Sum-rule bounds on the polarizability of trans-HSNO

HSNO is a chain H–S–N–O with dihedral angle τ (0° is cis), with z pointing from S to N and H in the yz plane on the +y side. It has S–H = 1.35 Å, S–N = 1.91 Å, O–N = 1.17 Å, ∠HSN = 90°, ∠ONS = 116° and τ = 180°. Ĥ is the Coulomb Hamiltonian of 8 electrons (24 more are frozen) in 8 orbitals: 2a″² 12a′² 3a″² 13a′² of Hartree–Fock (RHF) in aug-cc-pVDZ, and the 4 virtual combinations spanning their coupled response to an electric field along y. Its rounded integrals define a finite-basis problem, not the continuum one. Energies are in Eh, with totals counted from E(RHF) = −527.341 Eh. The Fock levels are 2a″ −0.654 (56% on O), 12a′ −0.548 (64% on S), 3a″ −0.403 (94% on S), 13a′ −0.393 (37% on S), v₁ 0.103 (61% on N), v₂ 0.152, v₃ 0.245 and v₄ 0.308. Percentages are uncertified weights of orbitals on atoms and, below, of vectors in excitations i → a of the RHF determinant (only the largest are listed).

ψ is the lowest of 900 ¹A′ states (in Cs). An excited state n, at ω above it, has strength s = |⟨n|Y|ψ⟩|², where Y sums the electrons' coordinates. Bound α_yy = 2Σs/ω in atomic units, from the sums m_k = Σsωᵏ, which are expectation values in ψ, and a sharp floor under ω. Bounds are rounded outwards. Widths are taken from the printed bounds; other table entries, intermediate steps and diagnostics use unrounded values.

Y takes ψ into 899 excited ¹A′ states, as 39% 12a′ → v₂, 22% 3a″ → v₄ and 18% 2a″ → v₁. The lowest (86% 3a″ → v₁) has ω ≥ Δ = 0.272. Both ψ and Δ come from an untimed diagonalization, and are then verified. The sums are m₀ = 7.00687, m₁ = 3.64354, m₂ = 1.92504 and m₃ = 1.03876. Putting every ω at Δ gives Unsöld's α_yy ≤ 2m₀/Δ = 14.014/0.272 ≈ 51.6. The mean is a₁ = m₁/m₀ = 0.51999, so by convexity α_yy ≥ 14.014/0.51999 > 26.94. With the variance b₁² = m₂/m₀ − a₁² ≈ 0.00434, the worst case is a 2×2 matrix with elements a₁, b₁ and a* that has one level at Δ. That needs a* = 0.272 + 0.00434/(0.51999 − 0.272) ≈ 0.2895, so α_yy ≤ 14.014/(0.51999 − 0.00434/0.2895) ≈ 27.76. From m₃ the true element is a₂ ≈ 0.7211, and 14.014/(0.51999 − 0.00434/0.7211) ≈ 27.26 is a lower bound again. In general the sums through m_2k fix k Lanczos steps, and α_yy = 2m₀/(a₁ − b₁²/(a₂ − b₂²/…)). As the derivatives of 1/ω alternate in sign, this is too low when cut off after a_k (Gauss), and too high when closed by the a* that puts a pole at Δ (Radau):
k | a_k | b_k | a* | α_yy ≥ | ≤ | width/middle
1 | 0.5200 | 0.06589 | 0.2895 | 26.94 | 27.76 | 3.0%
2 | 0.7211 | 0.2853 | 0.4607 | 27.26 | 27.37 | 0.40%
3 | 0.8119 | 0.4002 | 0.7281 | 27.317 | 27.341 | 0.088%
4 | 1.431 | 0.5377 | 0.6833 | 27.3270 | 27.3325 | 0.020%

The 4 steps take 4 ms. At k = 2, Gauss puts the rounded strengths 6.434 at 0.500 and 0.573 at 0.741, and Radau 0.147 at 0.272, 6.721 at 0.517 and 0.138 at 0.912. The uncertified spectrum's main lines are 0.525 at 0.422 (32% 3a″ → v₄), 0.924 at 0.504 (34% 2a″ → v₁) and 4.60 at 0.530 (46% 2a″ → v₁). Radau's pole at Δ gives 4.0% of its bound, but the real level only 0.16% of α_yy. The upper side has 38% of the unrounded slack. The oscillator strengths sum to 2m₁ = 7.29, against 8 active electrons.

For comparison, coupled Hartree–Fock with all electrons and all of aug-cc-pVDZ gives α_yy = 33.1 (uncertified). At a frequency ν < 0.272, 2/ω becomes 1/(ω − ν) + 1/(ω + ν). At k = 4, the ν² coefficient of α_yy lies in [108.47, 109.20], and α_yy(ν) in:
ν | k = 1 | k = 2 | k = 4
0.082 | [27.6, 28.7] | [27.99, 28.15] | [28.077, 28.090]
0.16 | [29.7, 32.0] | [30.27, 30.71] | [30.447, 30.507]
0.24 | [34.2, 45.8] | [35.1, 38.4] | [35.69, 36.61]